Critical couplings of the well e^(−r) + 10e^(−5r), from Birman–Schwinger traces

In the continuum in three dimensions, H = −∇² − g v(r) (ħ = 1, mass ½), with v(r) = e^(−r) + 10e^(−5r). Bound states with ℓ = 0 appear at couplings g₁ < g₂ < …. Bound the first two from the sums Tₙ = Σⱼ gⱼ⁻ⁿ, then repeat for v multiplied by e^(−r) and for v multiplied by r.

Bounds are rounded outwards (lower ones down, upper ones up). Percentages come from the printed numbers.

At zero energy the reduced radial function obeys f″ = −g v f. Starting from f(∞) = 1, it is regular when the Jost function D(g) = f(0) vanishes. In f = Σ(−g)ⁿfₙ, with f₀ = 1, each fₙ₊₁ is v fₙ integrated twice from infinity. With D = Σ(−g)ⁿdₙ:

v f₀ = e^(−r) + 10e^(−5r)
f₁ = e^(−r) + 2e^(−5r)/5
d₁ = 1 + 2/5 = 7/5 = 1.4
v f₁ = e^(−2r) + 52e^(−6r)/5 + 4e^(−10r)
f₂ = e^(−2r)/4 + 13e^(−6r)/45 + e^(−10r)/25
d₂ = 1/4 + 13/45 + 1/25 = 521/900 ≈ 0.5788889
v f₂ = e^(−3r)/4 + 251e^(−7r)/90 + 659e^(−11r)/225 + 2e^(−15r)/5
f₃ = e^(−3r)/36 + 251e^(−7r)/4410 + 659e^(−11r)/27225 + 2e^(−15r)/1125
d₃ = 1/36 + 251/4410 + 659/27225 + 2/1125 = 328103/2964500 ≈ 0.1106773
v f₃ = e^(−4r)/36 + 82e^(−8r)/245 + 791566e^(−12r)/1334025 + 3688e^(−16r)/15125 + 4e^(−20r)/225
f₄ = e^(−4r)/576 + 41e^(−8r)/7840 + 395783e^(−12r)/96049800 + 461e^(−16r)/484000 + e^(−20r)/22500
d₄ = 1/576 + 41/7840 + 395783/96049800 + 461/484000 + 1/22500 = 4737109/392040000 ≈ 0.01208323
d₅ ≈ 0.0008504548, d₆ ≈ 0.00004173736

Decimals are shown rounded, and later steps use unrounded values. D is the determinant Π(1 − g/gⱼ) of a positive kernel, so T₁ = d₁, T₂ = d₁T₁ − 2d₂, and so on by Newton's identities:

T₂ = 49/25 − 521/450 = 361/450 ≈ 0.8022222
T₃ = 2527/2250 − 3647/4500 + 984309/2964500 = 1433407/2223375 ≈ 0.6446987
T₄ = 1433407/1588125 − 188081/405000 + 328103/2117500 − 4737109/98010000 = 33978929/62370000 ≈ 0.5447960
T₅ ≈ 0.4656291, T₆ ≈ 0.3991047

Positivity means Tₙ^(−1/n) < g₁ < Tₙ₋₁/Tₙ. By Bonferroni's inequalities, the first zero of D cut off at order n is a lower bound for odd n and an upper one for even n. A validated node count gives 1.16549962 < g₁ < 1.16549963, and brackets give each printed bound's relative error, from the middle of that interval.

n | Tₙ^(−1/n) | Tₙ₋₁/Tₙ | zero at order n
1 | 0.71 (39%) | none | 0.71 (39%)
2 | 1.116 (4.2%) | 1.75 (50%) | none
3 | 1.1575 (0.69%) | 1.245 (6.8%) | 1.125 (3.5%)
4 | 1.1639 (0.14%) | 1.184 (1.6%) | 1.1696 (0.35%)
5 | 1.16517 (0.028%) | 1.1701 (0.39%) | 1.16526 (0.021%)
6 | 1.165428 (0.0061%) | 1.1667 (0.10%) | 1.1655095 (0.00085%)

Four traces also define a 2×2 Ritz problem, (T₁ − gT₂)(T₃ − gT₄) = (T₂ − gT₃)², or g² − 11.46710g + 12.09738 = 0. Its roots G₁ ≈ 1.175456 and G₂ ≈ 10.292 give g₁ ≤ 1.1755, 1.8 times closer than T₃/T₄, and g₂ ≤ 10.30. Taking G₂⁻⁴ ≈ 0.0000891 out of T₄ raises that trace's bound from 1.163969 to g₁ ≥ 1.164016, which removes 3.1% of its error. Taking G₁⁻² ≈ 0.72375 out of T₂ gives g₂ ≥ 3.56, which is 18% below the node count's g₂ ≈ 4.3576.

For v multiplied by e^(−r):
v f₀ = e^(−2r) + 10e^(−6r)
f₁ = e^(−2r)/4 + 5e^(−6r)/18
d₁ = 1/4 + 5/18 = 19/36 ≈ 0.5277778
v f₁ = e^(−4r)/4 + 25e^(−8r)/9 + 25e^(−12r)/9
f₂ = e^(−4r)/64 + 25e^(−8r)/576 + 25e^(−12r)/1296
d₂ = 1/64 + 25/576 + 25/1296 = 203/2592 ≈ 0.07831790
v f₂ = e^(−6r)/64 + 115e^(−10r)/576 + 1175e^(−14r)/2592 + 125e^(−18r)/648
f₃ = e^(−6r)/2304 + 23e^(−10r)/11520 + 1175e^(−14r)/508032 + 125e^(−18r)/209952
d₃ = 1/2304 + 23/11520 + 1175/508032 + 125/209952 = 1098469/205752960 ≈ 0.005338776
d₄ ≈ 0.0002074572
T₂ = 361/1296 − 203/1296 = 79/648 ≈ 0.1219136
T₃ = 1501/23328 − 3857/93312 + 1098469/68584320 = 1338257/34292160 ≈ 0.03902516
T₄ ≈ 0.02059661 − 0.009548016 + 0.002817687 − 0.0008298286 ≈ 0.01303645
Then g² − 31.98800g + 86.40563 = 0, so 2.9595 ≤ g₁ ≤ 2.979 and, from T₂, 10.4 ≤ g₂ ≤ 29.1.

For v multiplied by r:
v f₀ = r e^(−r) + 10r e^(−5r)
f₁ = (2 + r)e^(−r) + (4/25 + 2r/5)e^(−5r)
d₁ = 2 + 4/25 = 54/25 = 2.16
v f₁ = (2r + r²)e^(−2r) + (504r/25 + 52r²/5)e^(−6r) + (8r/5 + 4r²)e^(−10r)
f₂ = (7/8 + r + r²/4)e^(−2r) + (317/1350 + 508r/675 + 13r²/45)e^(−6r) + (7/1250 + 4r/125 + r²/25)e^(−10r)
d₂ = 7/8 + 317/1350 + 7/1250 = 150581/135000 ≈ 1.115415
d₃ ≈ 0.2539769, d₄ ≈ 0.03238624
T₂ = 2916/625 − 150581/67500 = 164347/67500 ≈ 2.434770
T₃ = 164347/31250 − 150581/62500 + 386696646988427/507522029437500 ≈ 3.611739
T₄ ≈ 7.801356 − 2.715779 + 0.5485901 − 0.1295450 ≈ 5.504622
Then g² − 8.652706g + 5.234972 = 0, so 0.65286 ≤ g₁ ≤ 0.6546 and, from T₂, 3.15 ≤ g₂ ≤ 8.00.

In these two cases node counts give g₁ ≈ 2.9617 and 0.65301, and g₂ ≈ 12.708 and 3.7539, so g₂/g₁ goes from 3.74 to 4.29 and 5.75. Bargmann's 1/T₁ now falls short of g₁ by 36% and 29%, and T₂^(−1/2) by 3.3% and 1.9%.